A particle in a polyiamond of 32 triangles

·· ·· ·· ·· ▼A ▲B ·· ·· ·· ·· ·· ··
·· ·· ·· ·· ▲C ▼D ▲E ·· ·· ·· ·· ··
▼F ▲G ·· ▲H ▼I ▲J ▼K ▲L ▼M ▲N ▼O ▲P
▲Q ▼R ▲S ▼T ▲U ▼V ▲W ▼X ▲Y ·· ·· ··
▼Z ·· ▼a ▲b ▼c ▲d ·· ·· ·· ·· ·· ··
·· ·· ·· ▼e ▲f ·· ·· ·· ·· ·· ·· ··

These equilateral triangles of side 1 are joined along their common edges. Bound the lowest eigenvalue λ₁ of the continuum −∇² with hard walls. Then enclose the next levels.

Bounds are rounded outwards (lower ones down, upper ones up), and the tabulated levels μ are rounded down. Gaps and ratios come from the printed bounds.

The area is 8√3, so Faber–Krahn gives λ₁ ≥ 1.311. Along the three lattice directions, chord lengths ℓ are at most (5, 4, 4) in K and S; (5, 4, 3) in H, I, J, T, U and V; (5, 4, 2) in L, R and X. Each chord costs at least π²/ℓ², |∇ψ|² is 2/3 of the three squared derivatives' sum, and no triangle, listed or not, has a smaller Σ1/ℓ² than the first, so λ₁ ≥ (2π²/3)(1/25 + 1/16 + 1/16) ≥ 1.085.

Crouzeix–Raviart functions are linear on each triangle and match only at edge midpoints. Their lowest level μ obeys μu = 16u − 4s, where s sums u over the other edges of an edge's two triangles. By Collatz–Wielandt, the largest s/u for any positive u on the 35 inner edges bounds μ from below:

edge | u | s | s/u ≤
AB | 5 | 17 | 3.400
BD | 17 | 5 + 26 + 27 = 58 | 3.412
CD | 26 | 17 + 46 + 27 = 90 | 3.462
CI | 46 | 26 + 54 + 79 = 159 | 3.457
DE | 27 | 17 + 26 + 50 = 93 | 3.445
EK | 50 | 27 + 82 + 62 = 171 | 3.420
FG | 7 | 22 | 3.143
GR | 22 | 7 + 22 + 46 = 75 | 3.410
HI | 54 | 46 + 61 + 79 = 186 | 3.445
HT | 61 | 54 + 69 + 87 = 210 | 3.443
IJ | 79 | 46 + 54 + 82 + 92 = 274 | 3.469
JK | 82 | 50 + 79 + 92 + 62 = 283 | 3.452
JV | 92 | 79 + 82 + 93 + 65 = 319 | 3.468
KL | 62 | 50 + 82 + 35 + 47 = 214 | 3.452
LM | 35 | 62 + 47 + 12 = 121 | 3.458
LX | 47 | 62 + 35 + 40 + 26 = 163 | 3.469
MN | 12 | 35 + 5 = 40 | 3.334
NO | 5 | 12 + 2 = 14 | 2.800
OP | 2 | 5 | 2.500
QR | 22 | 22 + 7 + 46 = 75 | 3.410
QZ | 7 | 22 | 3.143
RS | 46 | 22 + 22 + 69 + 44 = 157 | 3.414
ST | 69 | 61 + 46 + 44 + 87 = 238 | 3.450
Sa | 44 | 46 + 69 + 36 = 151 | 3.432
TU | 87 | 61 + 69 + 93 + 78 = 301 | 3.460
UV | 93 | 92 + 87 + 78 + 65 = 322 | 3.463
Uc | 78 | 87 + 93 + 52 + 38 = 270 | 3.462
VW | 65 | 92 + 93 + 40 = 225 | 3.462
WX | 40 | 47 + 65 + 26 = 138 | 3.450
XY | 26 | 47 + 40 = 87 | 3.347
ab | 36 | 44 + 52 + 28 = 124 | 3.445
bc | 52 | 78 + 36 + 28 + 38 = 180 | 3.462
be | 28 | 36 + 52 + 9 = 97 | 3.465
cd | 38 | 78 + 52 = 130 | 3.422
ef | 9 | 28 | 3.112

So μ ≥ 16 − 4×274/79 = 168/79, from IJ. Liu's bound 1/λ₁ ≤ 1/μ + (0.1893h)² allows for what such functions miss on triangles of side h. With h = 1 it gives λ₁ ≥ 1.976. From above, take a continuous piecewise linear ψ with these values on the lattice with h = 1/2, where dots lie on the wall:

                 ·   ·   ·
                   ·   1   ·
                     ·   3   ·
                   ·   7   7   ·
 ·   ·   ·       ·  11  15  10   ·   ·   ·   ·   ·
   ·   0   ·   ·  12  19  19  12   4   1   0   0   ·
     ·   1   ·  11  19  20  16   9   ·   ·   ·   ·   ·
   ·   1   3   9  15  15  12   8   3   ·
 ·   0   ·   6  10  10   ·   ·   ·   ·   ·
   ·   ·   ·   5   6   3   ·
     ·       ·   2   ·   ·   ·
               ·   0   ·
                 ·   ·   ·

With Σψ² = 3869 and Σψψ′ = 9589 over neighbouring pairs, λ₁ ≤ 32(11607 − 9589)/(11607 + 9589) ≤ 3.047. On finer meshes, the same two methods give:

h | edges | μ | lower | upper | gap/upper | time
1/2 | 166 | 2.51759 | 2.462 | 3.036 | 19% | 20 ms
1/4 | 716 | 2.6456 | 2.630 | 2.836 | 7.3% | 30 ms
1/8 | 2968 | 2.6959 | 2.691 | 2.771 | 2.9% | 70 ms
1/16 | 12080 | 2.7161 | 2.715 | 2.747 | 1.2% | 1.3 s (also bounding λ₂ to λ₉)

The finest mesh also proves λ₂ ≥ ρ = 4.56. For a normalized trial state u of energy Λ < ρ and a field σ with div σ = −Λu, let η² = ∫|σ − ∇u|². Lehmann–Goerisch gives 1/λ₁ ≤ 1/Λ + ρη²/(Λ²(ρ − Λ)).

degree | triangles | η² | lower | upper Λ | gap/upper | time
2 | 128 | 0.056 | 2.63 | 2.77 | 5.1% | 20 ms
4 | 128 | 0.0145 | 2.703 | 2.7396 | 1.3% | 30 ms
2 | 296, graded | 0.0080 | 2.717 | 2.7377 | 0.76% | 30 ms
4 | 464, graded | 6.9×10⁻⁵ | 2.73046 | 2.73064 | 0.0066% | 0.1 s

With λ₆ ≥ 11.8 and five trial states of degree 4, the matrix form of the same bound gives:

level | Liu, h = 1/16 | lower | upper | upper over λ₁'s
2 | 4.565 | 4.59509 | 4.59554 | 1.68
3 | 7.037 | 7.06972 | 7.07029 | 2.59
4 | 8.113 | 8.15558 | 8.15651 | 2.99
5 | 8.918 | 9.0296 | 9.0343 | 3.31